Testing 15 moments of four fermion modes

The c are fermion operators, and n = c†c. Does any state have these means?
  (a) ⟨n₂⟩ = 0.66, ⟨n₃⟩ = 0.24, ⟨n₁n₂⟩ = 0.32, ⟨n₁n₃⟩ = 0.02, ⟨n₁n₄⟩ = 0.32, ⟨n₂n₃⟩ = 0.12, ⟨n₂n₄⟩ = 0.02, ⟨n₃n₄⟩ = 0, ⟨c†₂c₃⟩ = −0.08, ⟨n₁c†₂c₃⟩ = 0.02, ⟨n₁c†₂c₄⟩ = 0.32, ⟨n₂c†₁c₃⟩ = −0.22, ⟨n₃c†₂c₄⟩ = 0.3, ⟨n₄c†₂c₃⟩ = 0, ⟨c†₁c†₄c₃c₂⟩ = 0.32
  (b) ⟨n₂⟩ = 0.55, ⟨n₃⟩ = 0.45, ⟨n₁n₂⟩ = 0.45, ⟨n₁n₃⟩ = 0.2, ⟨n₁n₄⟩ = 0.05, ⟨n₂n₃⟩ = 0.05, ⟨n₂n₄⟩ = 0.05, ⟨n₃n₄⟩ = 0.2, ⟨c†₂c₃⟩ = −0.4, ⟨n₁c†₂c₃⟩ = −0.3, ⟨n₁c†₂c₄⟩ = 0.15, ⟨n₂c†₁c₃⟩ = −0.15, ⟨n₃c†₂c₄⟩ = 0.1, ⟨n₄c†₂c₃⟩ = −0.1, ⟨c†₁c†₄c₃c₂⟩ = 0.05
  (c) ⟨n₂⟩ = 0.56, ⟨n₃⟩ = 0.4, ⟨n₁n₂⟩ = 0.1, ⟨n₁n₃⟩ = 0.06, ⟨n₁n₄⟩ = 0.24, ⟨n₂n₃⟩ = 0, ⟨n₂n₄⟩ = 0.16, ⟨n₃n₄⟩ = 0.24, ⟨c†₂c₃⟩ = 0.22, ⟨n₁c†₂c₃⟩ = −0.3, ⟨n₁c†₂c₄⟩ = −0.4, ⟨n₂c†₁c₃⟩ = −0.1, ⟨n₃c†₂c₄⟩ = −0.4, ⟨n₄c†₂c₃⟩ = 0.22, ⟨c†₁c†₄c₃c₂⟩ = −0.3
  (d) ⟨n₂⟩ = 0.12, ⟨n₃⟩ = 0.56, ⟨n₁n₂⟩ = 0.04, ⟨n₁n₃⟩ = 0.36, ⟨n₁n₄⟩ = 0.36, ⟨n₂n₃⟩ = 0.04, ⟨n₂n₄⟩ = 0.04, ⟨n₃n₄⟩ = 0.16, ⟨c†₂c₃⟩ = −0.04, ⟨n₁c†₂c₃⟩ = −0.12, ⟨n₁c†₂c₄⟩ = −0.12, ⟨n₂c†₁c₃⟩ = 0.04, ⟨n₃c†₂c₄⟩ = −0.08, ⟨n₄c†₂c₃⟩ = 0.08, ⟨c†₁c†₄c₃c₂⟩ = 0.12

(a) For A = x₁·c†₂c₄c₁ + x₂·c†₃c₂c₁ + x₃·c†₃c₄c₁ + x₄·n₃c₂ with real x, every state has ⟨A†A + AA†⟩ = xᵀMx ≥ 0 (the T2 condition). Here Mᵢⱼ is the real part of ⟨Oᵢ†Oⱼ + OⱼOᵢ†⟩, for the operators O in A. The given means are real, so the adjoint of each operator has the same mean:
  M₁₁ = ⟨n₂⟩ − ⟨n₁n₂⟩ + ⟨n₁n₄⟩ − ⟨n₂n₄⟩; M₁₂ = 0; M₁₃ = ⟨c†₂c₃⟩ − ⟨n₁c†₂c₃⟩ − ⟨n₄c†₂c₃⟩; M₁₄ = 0
  M₂₂ = ⟨n₃⟩ + ⟨n₁n₂⟩ − ⟨n₁n₃⟩ − ⟨n₂n₃⟩; M₂₃ = ⟨n₁c†₂c₄⟩ − ⟨n₃c†₂c₄⟩; M₂₄ = −⟨n₂c†₁c₃⟩
  M₃₃ = ⟨n₃⟩ − ⟨n₁n₃⟩ + ⟨n₁n₄⟩ − ⟨n₃n₄⟩; M₃₄ = ⟨c†₁c†₄c₃c₂⟩
  M₄₄ = ⟨n₃⟩
With the given numbers, M = [[0.64, 0, −0.1, 0], [0, 0.42, 0.02, 0.22], [−0.1, 0.02, 0.54, 0.32], [0, 0.22, 0.32, 0.24]]. No principal 2 × 2 minor is negative. Completing squares,
  50xᵀMx = (1/32)(32x₁ − 5x₃)² + (1/12)(11x₂ + 16x₃ + 12x₄)² + (1/1572)(131x₂ − 164x₃)² − (51243/4192)x₃².

The squared forms are independent, so a negative coefficient makes xᵀMx negative for some x, and no state has these means. For example, A = −2n₃c₂ + c†₃c₂c₁ + c†₃c₄c₁ demands 6⟨n₃⟩ + ⟨n₁n₂⟩ − 2⟨n₁n₃⟩ + ⟨n₁n₄⟩ − ⟨n₂n₃⟩ − ⟨n₃n₄⟩ + 2⟨n₁c†₂c₄⟩ + 4⟨n₂c†₁c₃⟩ − 2⟨n₃c†₂c₄⟩ − 4⟨c†₁c†₄c₃c₂⟩ ≥ 0, but 6·0.24 + 0.32 − 2·0.02 + 0.32 − 0.12 + 2·0.32 + 4·(−0.22) − 2·0.3 − 4·0.32 = −0.2.

(b) With the given numbers, M = [[0.1, 0, 0, 0], [0, 0.65, 0.05, 0.15], [0, 0.05, 0.1, 0.05], [0, 0.15, 0.05, 0.45]]. Completing squares,
  20xᵀMx = 2x₁² + (1/2)(x₂ + 2x₃ + x₄)² + (1/2)(5x₂ + x₄)² + 8x₄².

No square has a negative coefficient, which proves nothing by itself. But the means are those of 3|1100⟩ − 2|1010⟩ + |1001⟩ + |0110⟩ + |0101⟩ − 2|0011⟩ (created in the order of the modes), of squared norm 20.

(c) With the given numbers, M = [[0.54, 0, 0.3, 0], [0, 0.44, 0, 0.1], [0.3, 0, 0.34, −0.3], [0, 0.1, −0.3, 0.4]]. Completing squares,
  50xᵀMx = (1/3)(9x₁ + 5x₃)² + (1/22)(22x₂ + 5x₄)² + (1/78)(26x₃ − 45x₄)² − (1015/143)x₄².

No state has these means: A = −n₃c₂ + c†₂c₄c₁ − 2c†₃c₄c₁ demands ⟨n₂⟩ + 5⟨n₃⟩ − 4⟨c†₂c₃⟩ − ⟨n₁n₂⟩ − 4⟨n₁n₃⟩ + 5⟨n₁n₄⟩ − ⟨n₂n₄⟩ − 4⟨n₃n₄⟩ + 4⟨n₁c†₂c₃⟩ + 4⟨n₄c†₂c₃⟩ + 4⟨c†₁c†₄c₃c₂⟩ ≥ 0, but 0.56 + 5·0.4 − 4·0.22 − 0.1 − 4·0.06 + 5·0.24 − 0.16 − 4·0.24 + 4·(−0.3) + 4·0.22 + 4·(−0.3) = −0.1.

(d) With the given numbers, M = [[0.4, 0, 0, 0], [0, 0.2, −0.04, −0.04], [0, −0.04, 0.4, 0.12], [0, −0.04, 0.12, 0.56]]. Completing squares,
  25xᵀMx = 10x₁² + (1/5)(5x₂ − x₃ − x₄)² + (1/5)(7x₃ + 2x₄)² + 13x₄².

The means pass, and are those of −|1100⟩ + 3|1010⟩ + 3|1001⟩ + |0110⟩ + |0101⟩ + 2|0011⟩, of squared norm 25.